Combining N-representability conditions on a budget: 8 electrons in 6 orbitals of carbon suboxide with its C2–C3 and C3–C4 bonds stretched to 1.80 Å

Carbon suboxide (C₃O₂, SMILES O=C=C=C=O, with its heavy atoms numbered from the left), with its C2–C3 and C3–C4 bonds stretched from 1.27 to 1.80 Å. It lies along z. Bond lengths in Å: C4–O5 1.16. We keep 8 electrons in 6 atom-centred combinations of RHF/6-31G* orbitals, and freeze the other 26. They are 1 = sp(C3→C4), 2 = sp(C4→C3), 3 = py(C4), 4 = py(O5), 5 = px(C3), 6 = py(C3).

H = Σ h_pq E_pq + ½ Σ (pq|rs)(E_pq E_rs − δ_qr E_ps), where E_pq = a_p†a_q + b_p†b_q, and a and b annihilate up and down electrons. Our bounds are for this finite model, defined by these rounded integrals, with h_pq = h_qp, (pq|rs) = (qp|rs) = (rs|pq) and all others zero. All energies are in millihartree.
h11 = −3243, h22 = −3229, h33 = −2831, h44 = −2566, h55 = −2653, h66 = −2638, h12 = −238, h34 = −157, h36 = −4, h46 = −13
(11|11) = 762, (11|22) = 439, (11|33) = 335, (11|44) = 207, (11|55) = 482, (11|66) = 513, (22|22) = 757, (22|33) = 604, (22|44) = 323, (22|55) = 338, (22|66) = 308, (33|33) = 639, (33|44) = 388, (33|55) = 279, (33|66) = 253, (44|44) = 829, (44|55) = 188, (44|66) = 169, (55|55) = 423, (55|66) = 412, (66|66) = 488
(12|12) = 9, (13|13) = 2, (14|14) = 1, (15|15) = 54, (16|16) = 61, (23|23) = 87, (24|24) = 2, (25|25) = 16, (26|26) = 3, (34|34) = 7, (35|35) = 4, (36|36) = 4, (46|46) = 1, (56|56) = 19
(11|12) = −11, (11|34) = −9, (11|36) = −7, (11|46) = 9, (22|12) = −9, (22|34) = −12, (22|36) = −13, (22|46) = 2, (33|12) = −12, (33|34) = 3, (33|36) = −22, (33|46) = 1, (44|12) = −6, (44|34) = −4, (44|36) = −16, (44|46) = 15, (55|12) = −8, (55|34) = −5, (55|36) = −5, (55|46) = 5, (66|12) = −11, (66|34) = −6, (66|36) = −6, (66|46) = 7
(12|36) = 3, (12|46) = −1, (13|16) = 2, (13|23) = 1, (13|26) = 1, (14|16) = 2, (14|23) = 1, (15|25) = 9, (16|23) = 15, (16|24) = −2, (16|26) = 4, (23|24) = −11, (23|26) = 4, (24|26) = −1, (34|36) = −1, (34|46) = −1, (36|46) = −1

What is the best lower bound on the energy E of the lowest singlet that we can find, if the conditions that we add to P, Q and G may cost 1000 in all? The variational 2-RDM (two-electron reduced density matrix) lower bound, or bootstrap, is a semidefinite program. Its unknowns are the one- and two-body moments (expectation values), and it minimizes ⟨H⟩ under conditions that the true state meets. The moments that it finds, the minimizer, need not be those of any state. They can be taken real, and averaged over spin rotations and the changes of orbitals' signs that leave H unchanged. We start with the sum rules ⟨N⟩ = 8, ⟨E_pq N⟩ = 8⟨E_pq⟩ and ⟨S²⟩ = 0, and with ⟨O†O⟩ ≥ 0 for every O that removes two electrons (the P condition), adds two (Q) or moves one (G).

For orbital 1, say, n1 = E11, q1 = n1 − 1, S1 is its spin, and z1 and s1 project on zero and single occupation. A configuration lists the number of electrons in each orbital. The upper bound comes from a trial state, here the lowest singlet eigenvector, at −13686.076. Its main configurations, with their weights rounded down, are 111122 18.0%, 110222 16.1%, 111221 15.6%, 020222 11.2%, 021122 10.2%, 112121 6.4%. Numbers are computed in floating point unless they are called proved. Proved bounds are rounded outwards. Unproved energies and gains can be off by 1 in their last digit, as we round them so that they add up. Working uses the printed numbers, an expectation value given without working uses the unrounded moments, and a 0 may be a small number rounded.

P, Q and G give −13689.522, which leaves a gap of 3.446. We show a few of the moments, rounded, in units of 10⁻⁴. We mostly pick ones that differ a lot from the trial state's, or that a test below depends on.
moment | meaning | trial state | minimizer
z5 | px(C3) empty | 16 | 23
S1·S3 | spin correlation of sp(C3→C4) and py(C4) | −282 | −388
S1·S5 | spin correlation of sp(C3→C4) and px(C3) | 0 | 3
S2·S3 | spin correlation of sp(C4→C3) and py(C4) | 249 | 352
S3·S5 | spin correlation of py(C4) and px(C3) | 0 | −3
E15² | a pair from px(C3) to sp(C3→C4) | −428 | −506
E32² | a pair from sp(C4→C3) to py(C4) | −231 | −273
Against the trial state, the minimizer changes the terms of H that move no electrons by −8.89. Among the others, it saves most on moving a pair from px(C3) to sp(C3→C4) (−0.42), then a pair from sp(C4→C3) to py(C4) (−0.37), then a pair from py(C3) to sp(C3→C4) (−0.26).

Erdahl's T1 condition is ⟨O†O + OO†⟩ ≥ 0 for any sum O of products of three annihilators. The three-body terms cancel. T2 is like T1, but for products of a creator followed by two annihilators. The negative eigenvalues of the whole T1 matrix, over spin orbitals, add up to −334 in those units, with most weight on products of the orbitals 112 (14%), 122 (10%), 334 (9%) and 123 (9%). Those of T2 add up to −2776, led by 6†12 (5%), 4†12 (4%), 2†12 (4%) and 1†12 (3%).

To find the numbered tests, we scan thousands of simple inequalities at the minimizer, and pick a few that it breaks, favouring short ones with a large estimated gain.

(1) The spin of sp(C3→C4) can couple to px(C3) only while that holds one electron, and S1·S5 is −¾ in a singlet and ¼ in a triplet. So S1·S5 ≤ ¼ s5.
⟨¼ s5 − S1·S5⟩ = ¼(1) − 3 = −2.75, which is impossible. The trial state gives 0.

(2) The spin of px(C3) can't pair fully with py(C4) and py(O5) at once. They have spin j ≤ 1, and its product with a spin ½ is at least −(j + 1)/2. So S5·(S3 + S4) ≥ −s5.
⟨s5 + S3·S5 + S4·S5⟩ = 1 + (−3) + (−2) = −4, which is impossible. The trial state gives 0.

(3) W = S3·S5 − 2 S1·S5 vanishes unless px(C3) has an unpaired electron. If only orbital 3 has one too, W ≥ −¾, and if only 1 has, W ≥ −½. If both have, W is −¼ in the quartet and ¼ ± ½√7 in the doublets. So, rounding down, W ≥ −(9/8) s5.
⟨(9/8) s5 + S3·S5 − 2 S1·S5⟩ = (9/8)(1) + (−3) − 2(3) ≈ −7.9, which is impossible. The trial state gives 0.

(4) An odd number of electrons in py(C4) leaves a net spin. With Y = q3 and T = S3 + 2 S5, Y + 2Tz is odd, so its square is at least 1, and averaging over rotations gives 3Y² + 4T² ≥ 3.
⟨Y²⟩ = ⟨1 − s3⟩ = 10000 − 5736 = 4264
⟨T²⟩ = ⟨¾ s3 + 3 s5 + 4 S3·S5⟩ = ¾(5736) + 3(1) + 4(−3) = 4293
⟨3Y² + 4T² − 3⟩ = 3(4264) + 4(4293) − 30000 = −36, which is impossible. The trial state gives 0.

T2′ extends T2 by letting each of its two squares add its own single annihilators, on any of the same orbitals, to O. Braces limit O to some orbitals. Three sets in braces give the orbitals for each of O's three factors. Doublet or quartet limits O to that spin. We can ask that a few orbitals have a positive reduced density matrix, with only the electron numbers and spins that the other orbitals can complete. Its higher moments are new unknowns, shared with any other condition on those orbitals.
A condition's cost is its number of Lagrange multipliers: one for an equation or inequality, and r(r + 1)/2 for each spin block with r rows, which makes 2034 for P, Q and G. Its least eigenvalue is that of its matrix at the current minimizer, in the moments' units, with a row for each distinct product of operators. Its gain is the rise in the bound when we add it and solve again. A density matrix has a row for each allowed state. Higher moments are chosen to make the least eigenvalue as large as possible, even where kept conditions share them.
These are the candidates, each tried on its own. Some come from the tests. The others are of types drawn at random, with any orbitals picked from many choices for a large estimated gain, at this minimizer or at the one with another candidate added.
condition | cost | least eigenvalue | gain
(a) (1) for every choice of orbitals | 30 | – | 0.037
(b) density matrix of {3,4,5} | 91 | −0.36 | 0.042
(c) T1 on {1,2,5,6} | 220 | −21 | 0.143
(d) quartet T2 on {1,2,3,6} | 300 | −30 | 0.948
(e) quartet T2 on {1,2,4,6}†{2,4,6}{3,4,6} | 300 | −7.2 | 0.104
(f) density matrix of {1,2,3,6} | 507 | −3.2 | 2.376
(g) T2′ on {1,2,3,4,6}†{4}{2,3} | 520 | −4.1 | 0.036
(h) doublet T1 on {1,2,3}{1,3,4}{2,3,4,6} | 595 | −36 | 0.830

Do the gains add? We try some pairs.
conditions | cost | sum of their gains | gain together
(a) and (d) | 330 | 0.985 | 0.967
(a) and (g) | 550 | 0.073 | 0.077
(b) and (c) | 311 | 0.185 | 0.165
(b) and (d) | 391 | 0.990 | 0.965
(b) and (e) | 391 | 0.146 | 0.160
(c) and (h) | 815 | 0.973 | 1.030
(d) and (e) | 600 | 1.052 | 1.216
(d) and (g) | 820 | 0.984 | 1.019
(d) and (h) | 895 | 1.778 | 1.639
(e) and (h) | 895 | 0.934 | 0.847
(f) and (g) | 1027 | 2.412 | 2.422
(f) and (h) | 1102 | 3.206 | 2.714
Of these pairs, (f) and (h) overlap most, by 0.492. (d) and (e) help each other most, by 0.164.

These are all the combinations that fit the budget and leave no room for another candidate.
conditions | cost | sum of their gains | gain together
(a), (b), (c), (d) and (e) | 941 | 1.274 | 1.296
(a), (b), (c) and (f) | 848 | 2.598 | 2.382
(a), (b), (c) and (g) | 861 | 0.258 | 0.197
(a), (b), (c) and (h) | 936 | 1.052 | 1.139
(a), (b), (d) and (f) | 928 | 3.403 | 2.382
(a), (b), (d) and (g) | 941 | 1.063 | 1.041
(a), (b), (e) and (f) | 928 | 2.559 | 2.602
(a), (b), (e) and (g) | 941 | 0.219 | 0.206
(a), (d) and (h) | 925 | 1.815 | 1.652
(a), (e) and (h) | 925 | 0.971 | 0.890
(b), (d) and (h) | 986 | 1.820 | 1.644
(b), (e) and (h) | 986 | 0.976 | 0.934
We keep (a), (b), (e) and (f). Adding up the separate gains would have chosen (a), (b), (d) and (f), and lost 0.220.

The gap is now 0.844. What is still wrong with the minimizer?
moment | meaning | trial state | minimizer
S1·S3 | spin correlation of sp(C3→C4) and py(C4) | −282 | −306
S1·S4 | spin correlation of sp(C3→C4) and py(O5) | 44 | 61
S2·S4 | spin correlation of sp(C4→C3) and py(O5) | −53 | −78
E15² | a pair from px(C3) to sp(C3→C4) | −428 | −469
E32² | a pair from sp(C4→C3) to py(C4) | −231 | −259
Against the trial state, the minimizer changes the terms of H that move no electrons by −2.13. Among the others, it saves most on moving a pair from sp(C4→C3) to py(C4) (−0.24), then a pair from px(C3) to sp(C3→C4) (−0.22), then a pair from py(C3) to sp(C3→C4) (−0.17).

The negative eigenvalues of T1 add up to −109, led by 334 (15%), 346 (13%), 112 (10%) and 344 (9%). Those of T2 add up to −674, led by 4†12 (5%), 4†14 (4%), 4†24 (4%) and 4†13 (4%).

Leaving out each addition in turn would lose 0.000, 0.020, 0.220 and 2.437. So (1) for every choice of orbitals could now be dropped. For comparison, P, Q and G would leave 1.913 with all of T1 at a cost of 2695, or 0.223 with all of T2′ at a cost of 30201.

For the conditions that we kept, the Lagrange multipliers write H as a constant plus terms with nonnegative expectation values (a sum-of-squares certificate, too long to print). Rounding them and the trial state, checking in exact arithmetic and rounding the result outwards proves −13686.920 ≤ E ≤ −13686.075.
Evaluating the certificate in the trial state shows where the remaining gap is, rounded so as to add up: 0.123 in P, 0.170 in Q, 0.401 in G, 0.006 in the density matrix of {3,4,5}, 0.080 in quartet T2 on {1,2,4,6}†{2,4,6}{3,4,6} and 0.064 in the density matrix of {1,2,3,6}. The other condition has under 0.001.